Quenched free energy of a disordered mixture of dimers and trimers on a chain

Rods of two and three sites cover part of an infinite chain without overlapping. A step adds a site, with weight u if a dimer starts there, v if a trimer does, or w if it is empty. Steps are independently of type A with u = 4 or B with u = 1, with probabilities 2/3 and 1/3, and v = 1 and w = 1 throughout. Bound γ = lim ⟨ln Z⟩/N = −βf per step.

Bounds are rounded outwards (lower ones down, upper ones up), and the gaps between them come from the printed numbers.

The state is how many further sites are already covered, 0, 1 or 2. From the old state (row) to the new (column), the transfer matrices are A = [1 4 1; 1 0 0; 0 1 0] and B = [1 1 1; 1 0 0; 0 1 0].

By Jensen, averaging Z itself bounds γ from above: (2/3)A + (1/3)B = [1 3 1; 1 0 0; 0 1 0] has the characteristic polynomial λ³ − λ² − 3λ − 1 and top eigenvalue 1 + √2 ≈ 2.4142, so γ ≤ 0.8814. Multiplying each type's matrix by some c > 0 only adds ⟨ln c⟩ to γ, but can improve this annealed bound (Morita). Annealing shifts the types' frequencies to 0.736 and 0.264, and c = (5, 7) counters that. It gives [17 47 17; 17 0 0; 0 17 0]/3, with eigenvalue 13.3425, and subtracting (2/3) ln 5 + (1/3) ln 7 leaves γ ≤ 0.8694. Such weights on runs of 2, 3 and 4 steps give 0.86897, 0.868815 and 0.8687837. From below, ln Z is convex in the entries' logarithms, so each entry may be replaced by its geometric mean: [1 2.5198 1; 1 0 0; 0 1 0] has eigenvalue 2.2906, and γ ≥ 0.8288.

End the product of matrices with the column e = (3, 1, 1), which doesn't change γ. A step M after the k steps W multiplies Z by a weighted mean of the ratios of WMe's components to We's, whatever came earlier. So the mean logarithms of the least and greatest ratio bound γ.
k = 0: Ae = (8, 3, 1): 1 to 3; Be = (5, 3, 1): 1 to 3. So ln 1 ≤ γ ≤ ln 3, or 0.000 ≤ γ ≤ 1.099.
k = 1: AAe = (21, 8, 3): 21/8 to 3; ABe = (18, 5, 3): 5/3 to 3; BAe = (12, 8, 3): 12/5 to 3; BBe = (9, 5, 3): 5/3 to 3. So (4/9) ln(21/8) + (1/3) ln(5/3) + (2/9) ln(12/5) ≤ γ ≤ ln 3, or 0.793 ≤ γ ≤ 1.099.
k = 2: AAAe = (56, 21, 8): 21/8 to 8/3; AABe = (41, 18, 5): 5/3 to 9/4; ABAe = (47, 12, 8): 12/5 to 8/3; ABBe = (32, 9, 5): 5/3 to 9/5; BAAe = (32, 21, 8): 21/8 to 8/3; BABe = (26, 18, 5): 5/3 to 9/4; BBAe = (23, 12, 8): 12/5 to 8/3; BBBe = (17, 9, 5): 5/3 to 17/9. So 0.793 ≤ γ ≤ 0.902.
k = 3: AAAAe = (148, 56, 21): 21/8 to 8/3; AAABe = (118, 41, 18): 41/21 to 9/4; AABAe = (103, 47, 12): 12/5 to 47/18; AABBe = (73, 32, 9): 16/9 to 9/5; ABAAe = (124, 32, 21): 21/8 to 8/3; ABABe = (103, 26, 18): 13/6 to 9/4; ABBAe = (79, 23, 12): 12/5 to 23/9; ABBBe = (58, 17, 9): 9/5 to 17/9; BAAAe = (85, 56, 21): 21/8 to 8/3; BAABe = (64, 41, 18): 41/21 to 9/4; BABAe = (67, 47, 12): 12/5 to 47/18; BABBe = (46, 32, 9): 23/13 to 9/5; BBAAe = (61, 32, 21): 21/8 to 8/3; BBABe = (49, 26, 18): 49/23 to 9/4; BBBAe = (43, 23, 12): 12/5 to 23/9; BBBBe = (31, 17, 9): 9/5 to 17/9. So 0.843 ≤ γ ≤ 0.895.

Gaps are relative to the plain annealed bound's excess over the last row's midpoint, 0.0126.
k | sequences | γ ≥ | γ ≤ | gap | time
3 | 16 | 0.843 | 0.895 | 413% | <0.01 s
4 | 32 | 0.858 | 0.880 | 175% | <0.01 s
5 | 64 | 0.8641 | 0.8728 | 69% | <0.01 s
6 | 128 | 0.8671 | 0.8707 | 29% | <0.01 s
7 | 256 | 0.8680 | 0.8695 | 12% | <0.01 s
8 | 512 | 0.86850 | 0.86909 | 4.7% | <0.01 s
10 | 2,048 | 0.868729 | 0.868827 | 0.78% | 0.01 s
12 | 8,192 | 0.868768 | 0.868785 | 0.13% | 0.05 s
14 | 32,768 | 0.8687752 | 0.8687780 | 0.022% | 0.2 s
16 | 131,072 | 0.86877638 | 0.86877683 | 0.0036% | 0.9 s

The periodic chain ABA = [7 21 5; 2 5 1; 1 4 1] grows at 0.8627 per step, below γ. Long pure stretches, with eigenvalues 2.6511 and 1.8393, give 0.8531, below γ.